Weighted cluster bounds for the t–J–V model on the square lattice of columnar dimers at n = 3/8

Spin-½ electrons move on an infinite two-dimensional lattice with sites A and B in each cell, and the operators c are projected so that no site is doubly occupied. Each cell's bonds, with the far end's cell offset in brackets, are of three types:
  α (dimers): A–B, with t = 1, V = 1, J = 2
  β (between dimers): B–A(1,0), with t = 0.5, V = 0.5, J = 0.5
  γ (between dimers): A–A(0,1), B–B(0,1), with t = 0.5, V = 0.5, J = 0.5
Each site has four bonds.

  H = Σ_bonds [−t T_ij + V n_i n_j + J(S_i·S_j − (1/4) n_i n_j)],

with T_ij = Σ_σ (c†_iσ c_jσ + h.c.), n_i = n_i↑ + n_i↓ and S_i the spin at i. There are n = 3/8 electrons per site, or 3/4 per cell, and e is the ground-state energy per site. How well do clusters of 2 to 10 sites bound e from below?

Bounds are rounded outwards (lower ones down, upper ones up). Unless stated otherwise, gaps and percentages come from the printed numbers.

Single bonds. Sharing each site's terms equally among its bonds writes H − μ Σ n_i, with μ = −2, as a sum of two-site operators h.
  α, 1 per cell: h = −T_12 + 2 S_1·S_2 + 0.5 n_1 n_2 + 0.5(n_1 + n_2). With N = 0 to 2 electrons the lowest levels are 0, −0.5 and 0.
  β, 1 per cell: h = −0.5 T_12 + 0.5 S_1·S_2 + 0.375 n_1 n_2 + 0.5(n_1 + n_2). The levels are 0, 0 and 1.
  γ, 2 per cell: the same h as β.
A cell has ⟨Σ n_i⟩ = 0.75, so e ≥ [−0.5 + 0 + 2 × (0) − 2 × 0.75]/2 = −1.0000.

Upper bounds come from trial states. Uncorrelated sites, filled at random, have energy 117/1024. A Fermi sea with one fixed spin direction on each site (a net spin of 0.19 per site) gives e ≤ −0.4226. Separate strips holding 7/8 of the bonds, in matrix-product states of bond dimension 120, give e ≤ −0.5210. A gap is the distance from a lower bound to −0.5210, relative to the energy 117/1024 + 0.5210 ≈ 0.6353 gained over the uncorrelated sites.

Anderson's clusters. Averaging a ground state over the lattice's symmetries keeps its energy and gives equivalent terms equal means. All sites are equivalent. So if a cluster operator h has the same total coefficient, for each type of term, as one cell of H − μ Σ n_i, then 2e − 0.75μ = ⟨h⟩, which is at least the lowest level λ of h over all sectors of particle number and Sᶻ. Each bound has its own best μ, and a cluster's means refer to a mixture of the lowest states of h with the right density. Several clusters (I, II, …) may share h, and then their λ add. In equal sharing, each of them counts once for every symmetric copy that it has per cell. The table gives the lower bound on e when each total is shared equally, and when the shares are optimized. Sites are named by position, so B10 is site B of cell (1,0).
row | sites | shape | bonds | largest sector | equal weights | optimized | gap | seconds
(a) | A00 B00 A01; A00 B00 A10 | path; path | 1α 1γ; 1α 1β | 6 | −0.9293 | −0.8839 | 57% | <0.1
(b) | A00 B00 B01 A10 | star | 1α 1β 1γ | 12 | −0.8667 | −0.7976 | 44% | <0.1
(c) | A00 B00 A01 B01 A10 | 4-ring, one dangling site | 2α 1β 2γ | 30 | −0.8233 | −0.7853 | 42% | <0.1
(d) | B00 A01 B01 B02 A11 | star | 1α 1β 2γ | 30 | −0.8618 | −0.7662 | 39% | <0.1
(e) | A00 B00 A01 B01 A10 B10 | 4-ring, two dangling sites | 3α 1β 2γ | 90 | −0.7960 | −0.7630 | 38% | 0.1
(f) | A00 B00 A01 B01 B02 A11 | 4-ring, two dangling sites | 2α 1β 3γ | 90 | −0.7810 | −0.7283 | 33% | 0.1
(g) | A00 B00 A01 B01 A02 B02 A11 | two 4-rings, one dangling site | 3α 1β 4γ | 210 | −0.7217 | −0.6878 | 26% | 0.3
(h) | A00 B00 A01 B01 A10 B10 A11 B11 | three 4-rings | 4α 2β 4γ | 560 | −0.7087 | −0.6969 | 28% | 0.3
(i) | B01 A10 B10 A11 B11 A12 B12 A21 | two 4-rings, two dangling sites | 3α 2β 4γ | 560 | −0.7051 | −0.6410 | 19% | 0.5
(j) | A00 B00 A01 B01 A02 B02 A10 A11 B11 | three 4-rings, one dangling site | 4α 2β 5γ | 1680 | −0.6744 | −0.6432 | 19% | 2
(k) | A00 B00 A01 B01 A02 B02 B03 A11 A12 | three 4-rings, one dangling site | 3α 2β 6γ | 1680 | −0.7057 | −0.6561 | 21% | 3
(l) | A00 B00 A01 B01 A02 B02 A10 B10 A11 B11 | four 4-rings | 5α 2β 6γ | 4200 | −0.6742 | −0.6401 | 19% | 19
(m) | B00 A01 B01 A02 B02 B03 A10 A11 B11 A12 | three 4-rings, two dangling sites | 3α 3β 6γ | 4200 | −0.7088 | −0.6358 | 18% | 16
With equal weights (k) and (m) each lose to some smaller cluster. Optimized, (i) with 8 sites beats every equal-weight row. At equal size, optimized (d) beats (c), (i) beats (h) and (m) beats (l) despite having fewer bonds.

Number the sites as listed, from 1. Row (a) has bonds α 12, γ 13 in I and α 12, β 23 in II. Its optimized weights, at μ = −1.17, round to
  h on I = −0.67 T_12 − T_13 + 1.33 S_1·S_2 + S_1·S_3 + 0.33 n_1 n_2 + 0.75 n_1 n_3 + n_1 + 0.14 n_2 + 0.42 n_3.
  h on II = −0.33 T_12 − 0.5 T_23 + 0.67 S_1·S_2 + 0.5 S_2·S_3 + 0.17 n_1 n_2 + 0.375 n_2 n_3 + 0.07 n_1 + 0.5 n_2 + 0.21 n_3.
With 0, 1, 2, … electrons the lowest levels are about 0.00, −0.595, −0.597, 1.46 on I; 0.00, −0.294, −0.296, 0.73 on II. The proved minima give e ≥ [−0.5973 − 0.2965 − 1.17 × 0.75]/2 ≥ −0.8857. A separate certificate, not shown, has less rounded coefficients, and its own minima over all particle numbers give −0.8839.

Row (e) has bonds α 12 34 56, β 25, γ 13 24. Its optimized weights, at μ = −0.84, round to
  h = −0.44 T_12 − 0.31 T_34 − 0.25 T_56 − 0.5 T_25 − 0.02 T_13 − 0.98 T_24 + 0.22 S_1·S_2 + 0.58 S_3·S_4 + 1.2 S_5·S_6 + 0.5 S_2·S_5 − 0.06 S_1·S_3 + 1.06 S_2·S_4 − 0.09 n_1 n_2 + 0.1 n_3 n_4 + 0.49 n_5 n_6 + 0.375 n_2 n_5 + 0.43 n_1 n_3 + 0.32 n_2 n_4 − 0.04 n_1 + 0.87 n_2 − 0.02 n_3 + 0.6 n_4 + 0.2 n_5 + 0.07 n_6.
The levels are about 0.00, −0.65, −0.897, −0.894, −0.77, −0.34, 1.47. The proved minimum gives e ≥ [−0.8968 − 0.84 × 0.75]/2 = −0.7634. A separate certificate with less rounded coefficients gives −0.7630.

Row (f) has bonds α 12 34, β 46, γ 13 24 45. Its optimized weights, at μ = −0.39, round to
  h = −0.08 T_12 − 0.92 T_34 − 0.5 T_46 − 0.23 T_13 − 0.35 T_24 − 0.42 T_45 + 0.36 S_1·S_2 + 1.64 S_3·S_4 + 0.5 S_4·S_6 + 0.51 S_1·S_3 + 0.2 S_2·S_4 + 0.29 S_4·S_5 + 0.21 n_1 n_2 + 0.29 n_3 n_4 + 0.375 n_4 n_6 + 0.09 n_1 n_3 + 0.38 n_2 n_4 + 0.28 n_4 n_5 − 0.03 n_1 − 0.18 n_2 + 0.48 n_3 + 0.72 n_4 − 0.11 n_5 − 0.1 n_6.
The levels are about 0.00, −0.80, −1.164, −1.163, −1.140, −0.82, 0.78. The proved minimum gives e ≥ [−1.1644 − 0.39 × 0.75]/2 ≥ −0.7285. A separate certificate with less rounded coefficients gives −0.7283.

Row (i) has bonds α 23 45 67, β 14 58, γ 24 35 46 57. In its certificate, at μ = −0.35, h is the sum over rows of the coefficient times the average of the operators.
operators | equal share | mean at equal shares (uncertified) | optimized coefficient, rounded
T_ij on α bonds, total −1:
  T_23, T_67 | 2/3 | 0.77 | −0.1
  T_45 | 1/3 | 0.54 | −0.9
S_i·S_j on α bonds, total 2:
  S_2·S_3, S_6·S_7 | 2/3 | −0.06 | 0.37
  S_4·S_5 | 1/3 | −0.11 | 1.63
n_i n_j on α bonds, total 0.5:
  n_2 n_3, n_6 n_7 | 2/3 | 0.09 | 0.21
  n_4 n_5 | 1/3 | 0.14 | 0.29
n_i, total 0.7:
  n_1, n_8 | 1/4 | 0.11 | −0.12
  n_2, n_3, n_6, n_7 | 1/2 | 0.48 | −0.27
  n_4, n_5 | 1/4 | 0.43 | 1.09
The terms that leave no choice add −0.5(T_14 + T_58)/2 − (T_24 + T_35 + T_46 + T_57)/4 + 0.5(S_1·S_4 + S_5·S_8)/2 + 0.375(n_1 n_4 + n_5 n_8)/2 + (S_2·S_4 + S_3·S_5 + S_4·S_6 + S_5·S_7)/4 + 0.75(n_2 n_4 + n_3 n_5 + n_4 n_6 + n_5 n_7)/4.
The levels are about 0.00, −0.68, −1.019, −1.020, −1.020, −0.999, −0.971, −0.50, 0.72. The proved minimum gives e ≥ [−1.0200 − 0.35 × 0.75]/2 ≥ −0.6413. A separate certificate with less rounded coefficients gives −0.6410. Equal weights let ⟨n_2⟩ exceed ⟨n_1⟩ by 0.37, and the optimum brings both to about 0.38.

Reweighting (i) gains 0.0641, or 35% of its gap at equal weights. By the unrounded bounds of separate runs, reweighting only n_i gives 66% of that gain, only T_ij gives 37%, only S_i·S_j gives 3% and only n_i n_j gives 3%. Reweighting all but n_i gives 38%, all but T_ij gives 86%, all but S_i·S_j gives 97% and all but n_i n_j gives over 99%.

The gap 0.1200 of (i) splits among the terms of H by the difference of their uncertified means:
term | coefficient per site | mean in the bound | in the best trial state | part of the gap
T_ij on α bonds | −0.5 | 0.56460 | 0.58733 | −0.0114
T_ij on β bonds | −0.25 | 0.46505 | 0.23123 | 0.0585
T_ij on γ bonds | −0.5 | 0.46597 | 0.36276 | 0.0516
S_i·S_j on α bonds | 1 | −0.05536 | −0.04769 | 0.0077
n_i n_j on α bonds | 0.25 | 0.07914 | 0.07029 | −0.0022
S_i·S_j on β bonds | 0.25 | −0.02837 | −0.01063 | 0.0044
n_i n_j on β bonds | 0.1875 | 0.08880 | 0.11861 | 0.0056
S_i·S_j on γ bonds | 0.5 | −0.03591 | −0.03367 | 0.0011
n_i n_j on γ bonds | 0.375 | 0.09207 | 0.10449 | 0.0047

Result: −0.6358 ≤ e ≤ −0.5210, a gap of 18%. The lower bound comes from row (m), by a separate certificate that is not shown. The best mean-field energy found, −0.4226, is too high by 0.0984 to 0.2132.